Ground-state phase diagram of the 3-state Potts model on the Cairo pentagonal lattice

The infinite Cairo pentagonal lattice has sites (0,0), (4,4) of type A and (1,−3), (−3,−1), (3,1), (−1,3) of type B, repeated with periods (8,0) and (0,8), with metric R² = x² + y². Each site has one of 3 colours s, and H = Σ J δ(sᵢ, sⱼ), counting each pair once, with couplings labelled by symmetry class.

class | R² | example | pairs per site
1 | 8 | (5,−1) to (3,1), B–B | 1/3
2 | 10 | (0,0) to (3,1), A–B | 4/3
3 | 20 | (3,1) to (−1,3), B–B | 4/3

Bound the ground-state energy per site, E₀, for all real J₁, J₂ and J₃.

With spatial averages P = ⟨δ(sᵢ, sⱼ)⟩, the energy per site is E = (1/3)J₁P₁ + (4/3)J₂P₂ + (4/3)J₃P₃. An inequality that holds in every state of a small cluster can be averaged over all the cluster's symmetry images. That makes it a linear constraint on these moments in any configuration, periodic or not. Below, a, b, c, … are the values on a cluster's sites, in order, and brackets give the classes of their pairs.

On the right triangle a (0,0), b (3,1), c (−1,3) [ab, ac in class 2; bc in 3], weights −1, 1, 1 give ⟨Σ N²⟩ = 3 − 4P₂ + 2P₃ ≥ 1, or L₁ = 1 − 2P₂ + P₃ ≥ 0. Here N is the total weight of the sites of one colour, and 3 integers with a given sum have the least Σ N² when as equal as possible.
On the triangle a (3,1), b (−1,3), c (1,5) [bc in 1; ab, ac in 3], weights −1, 1, 1 give ⟨Σ N²⟩ = 3 + 2P₁ − 4P₃ ≥ 1, or L₂ = 1 + P₁ − 2P₃ ≥ 0.
On a (−1,−5), b (1,−3), c (−3,−1), d (5,−1), e (0,0), f (−5,1), g (3,1), k (−1,3), l (1,5), with [ab] for δ(a, b), add these lines, whose means follow the arrows:
  2([ab] + [cf] + [dg] + [kl]) → 8P₁
  4([be] + [ce] + [eg] + [ek]) → 16P₂
  3([ac] + [bc] + [bd] + [bg] + [ck] + [fk] + [gk] + [gl]) → 24P₃
  [ad] + [af] + [dl] + [fl] − ([ag] + [bf] + [cl] + [dk]) → 0, in a further class 7, with R² = 52
Over 3⁹ states the least sum is 4, so L₃ = −1 + 2P₁ + 4P₂ + 6P₃ ≥ 0.

These, with the obvious P₁ ≥ 0, 1 − P₁ ≥ 0, P₂ ≥ 0 and P₃ ≥ 0, enclose a polytope with 10 vertices. As E is linear, its least value at a vertex bounds E₀ from below.

vertex | k with Lₖ = 0 | P₁ | P₂ | P₃ | E
I | 1, 2 | 1 | 1 | 1 | (J₁ + 4J₂ + 4J₃)/3
II | 1 | 1 | 1/2 | 0 | (J₁ + 2J₂)/3
III | 2 | 1 | 0 | 1 | (J₁ + 4J₃)/3
IV | – | 1 | 0 | 0 | J₁/3
V | 2 | 0 | 0 | 1/2 | 2J₃/3
VI | 3 | 1/2 | 0 | 0 | J₁/6
VII | 1, 2 | 0 | 3/4 | 1/2 | (3J₂ + 2J₃)/3
VIII | 1 | 0 | 1/2 | 0 | 2J₂/3
IX | 3 | 0 | 1/4 | 0 | J₂/3
X | 3 | 0 | 0 | 1/6 | 2J₃/9

Periodic structures realize these:
I: colour 1 everywhere.
II: colour 1 where x − y ≡ 2 mod 4; otherwise colour 2 (6-site cell).
III: colour 1 on type A and colour 2 on type B.
IV: colour 1 where x ≡ 0, 4 mod 8; colour 2 for 3, 5; otherwise colour 3 (6-site cell).
V: colour 1 where y ≡ 3 mod 4; colour 2 for 0; otherwise colour 3 (6-site cell).
VI: colour 1 where x + y ≡ 4, 12 mod 16; colour 2 for 0, 6, 10; otherwise colour 3 (12-site cell).
VII: colour 1 where 3x − y ≡ 0, 6, 10 mod 16; otherwise colour 2 (12-site cell).
VIII: colour 1 where y ≡ 0 mod 3; colour 2 for 1; otherwise colour 3 (18-site cell).
IX: colour 1 where 3x + 2y ≡ 0, 12, 13, 19, 20, 37, 43 mod 48; colour 2 for 3, 8, 16, 21, 27, 32, 44, 45; otherwise colour 3 (36-site cell).
X: colour 1 at (−3,−9), (8,−8), (3,−7), (−9,−5), (−4,−4), (9,−3), (5,−1), (0,0), (−5,1), (−9,3), (4,4), (9,5), (−3,7), (−8,8), (3,9), (7,11), (12,12), (−7,13); colour 2 at (5,−9), (−8,−8), (11,−7), (−1,−5), (4,−4), (−7,−3), (13,−1), (8,0), (3,1), (−1,3), (12,4), (−7,5), (5,7), (0,8), (11,9), (−9,11), (−4,12), (1,13); otherwise colour 3, with periods (24,0), (0,24) (54-site cell).

As all 10 are realized, the bound is always exact. A realized vertex is a ground state wherever no adjacent vertex (in brackets) is lower, for example:
IV: J₂ ≥ 0 (II), J₃ ≥ 0 (III), J₁ ≤ 0 (VI).
V: J₁ + 2J₃ ≥ 0 (III), J₂ ≥ 0 (VII), J₃ ≤ 0 (X).
VI: J₁ ≥ 0 (IV), 2J₂ ≥ J₁ (IX), 4J₃ ≥ 3J₁ (X).
VII: J₁ + J₂ + 2J₃ ≥ 0 (I), J₂ ≤ 0 (V), J₂ + 2J₃ ≤ 0 (VIII).
VIII: J₁ ≥ 0 (II), J₂ + 2J₃ ≥ 0 (VII), J₂ ≤ 0 (IX).
IX: J₁ ≥ 2J₂ (VI), J₂ ≥ 0 (VIII), 2J₃ ≥ 3J₂ (X).
X: J₃ ≥ 0 (V), 3J₁ ≥ 4J₃ (VI), 3J₂ ≥ 2J₃ (IX).

The last table starts from the box in which each moment has its own range, and admits the Lₖ by cluster size. It counts the region's vertices and those that a structure realizes. The searches whose results were kept took 0.1 s.

inequalities | vertices | realized | relative volume
none | 8 | 3 | 1.93
up to 3 sites | 8 | 7 | 1.01
up to 9 sites | 10 | 10 | 1.00